Stability against breakup of a biexciton with hole masses 1.5 and 1 and electron masses 1.5 and 1

Four point charges move in continuous three-dimensional space, with H = Σ pᵢ²/2mᵢ + Σᵢ<ⱼ qᵢqⱼ/rᵢⱼ and ħ = 1. Particles 1 to 4 have charges +1, −1, +1, −1 and masses 1.5, 1.5, 1, 1. E is the bottom of the spectrum, at zero total momentum. Labels such as 12 name groups of particles. Is there a bound state, and by how much?

All bounds are rounded outwards (lower ones down, upper ones up), with T and the required −V rounded up. Percentages come from the printed numbers and, except the first trial function's, are rounded down.

By the HVZ theorem the continuum starts at the lowest breakup into two fragments. A trial energy proves binding only against lower bounds on those. A fragment with no attraction counts as 0, and a pair with attraction −g/r and ν = 1/mᵢ + 1/mⱼ has −g²/(2ν). Triples are bounded below by a verified local energy (Barta) or by their pairs. Upper bounds come from Gaussians or from their own breakups. Rounded outwards:
12: g = 1, ν = 4/3, energy −0.375
14, 23: g = 1, ν = 5/3, energy −0.3
34: g = 1, ν = 2, energy −0.25
123, 124: [−0.37618, −0.37500], not shown to be below its pair 12
134, 234: [−0.30165, −0.30022], at least 0.073% below its pair 14

The breakups, up to symmetry, are:
fragments | their charges | energy
12 + 34 | 0, 0 | −0.625
14 + 23 | 0, 0 | −0.6
123 + 4 | +1, −1 | [−0.37618, −0.37500]
134 + 2 | +1, −1 | [−0.30165, −0.30022]
13 + 24 | +2, −2 | 0
The lowest is 12 + 34.

A first trial function is exp(−Σ aᵢⱼrᵢⱼ²), with a₁₂ = 0.16, a₁₄ = a₂₃ = 6.9×10⁻⁴, a₃₄ = 0.070 and the rest zero. Its kinetic energy is (3/2)Σaν ≈ (3/2)(0.16 × 4/3 + 2 × 6.9×10⁻⁴ × 5/3 + 0.070 × 2) ≈ 0.533. Each ⟨1/r⟩ is √(8/(πΩ)), where Ω is the pair's resistance in a network of conductances aᵢⱼ: Ω₁₂ = 6.237, Ω₁₃ = Ω₂₄ = 729.8, Ω₁₄ = Ω₂₃ = 729.7, Ω₃₄ = 14.22. The potential energy is −0.6390 + 2 × 0.05907 − 2 × 0.05907 − 0.4232 ≈ −1.062. The total, about −0.529, is 15% short of −0.62500.

Sums of such Gaussians, symmetrized and with every aᵢⱼ locally optimized as a random search adds terms, under a growing cap on their widths, give in ball arithmetic the upper bounds U. Margins are relative, and rounded down.
Gaussians | U | margin below −0.62500 | seconds
1 | −0.539 | −13.8% | 0.07
3 | −0.592 | −5.28% | 0.3
8 | −0.617 | −1.28% | 0.6
20 | −0.63096 | 0.953% | 1.4
60 | −0.63422 | 1.47% | 3.3
200 | −0.63451 | 1.52% | 13

U first passes −0.62500 with 20 Gaussians. The system is bound, by at least 0.00951. A separate splitting of H into triples gives E ≥ −0.7098, so the binding energy is at most 0.0848.

In the last trial state (⟨1/r⟩ is rounded so as to raise the energy, and ⟨r⟩ is uncertified):
pairs | qᵢqⱼ | ⟨1/r⟩ | ⟨r⟩ | ⟨r⟩ of the pair alone
12 | −1 | 0.61735 | 2.67 | 2.00
13, 24 | +1 | 0.25517 | 5.44 | –
14, 23 | −1 | 0.36462 | 4.79 | 2.50
34 | −1 | 0.43274 | 3.53 | 3.00
Its potential energy is thus V ≤ −1.2689, and its kinetic energy is found to be T ≤ 0.25547/m₁ + 0.25547/m₂ + 0.14695/m₃ + 0.14695/m₄. For other masses the same state, best dilated, gives E ≤ −V²/(4T). That proves binding if it's below each breakup whose fragments don't have opposite charges, since a 1/r tail binds any that do. For example:
change | T | E ≤ | those breakups ≥ | verdict
m₁ × 0.5 | 0.80484 | −0.5001 | −0.5143 (14 + 23) | undecided
m₁ × 0.9 | 0.65346 | −0.6159 | −0.6053 (12 + 34) | bound
m₁ × 1.1 | 0.61905 | −0.6502 | −0.6429 (12 + 34) | bound
m₁ × 2 | 0.54937 | −0.7327 | −0.7500 (12 + 34) | undecided
m₃ × 0.5 | 0.78148 | −0.5150 | −0.5417 (12 + 34) | undecided
m₃ × 0.9 | 0.65086 | −0.6184 | −0.6119 (12 + 34) | bound
m₃ × 1.1 | 0.62117 | −0.6480 | −0.6370 (12 + 34) | bound
m₃ × 2 | 0.56106 | −0.7174 | −0.7286 (14 + 23) | undecided
At the original masses it's enough that −V ≥ 1.2595 > √(4 × 0.63453 × 0.62500). The repulsions add up to at most 0.5104 and can only raise thresholds, so they could all be 1.8% stronger.

Suppose that only one level of the trial state's symmetry lay below ρ = −0.62500, which isn't proved. With the state's variance of 0.0101 and ρ − U ≥ 0.00951, Temple's inequality would give E ≥ −0.6345157 − 0.0101/0.00951 ≥ −1.70, no better than −0.7098. A further calculation, which weights the residual by the inverse kinetic energy (Lehmann and Goerisch), would give −0.63610. Without the hypothesis, this shows only that some level lies between that value and ρ.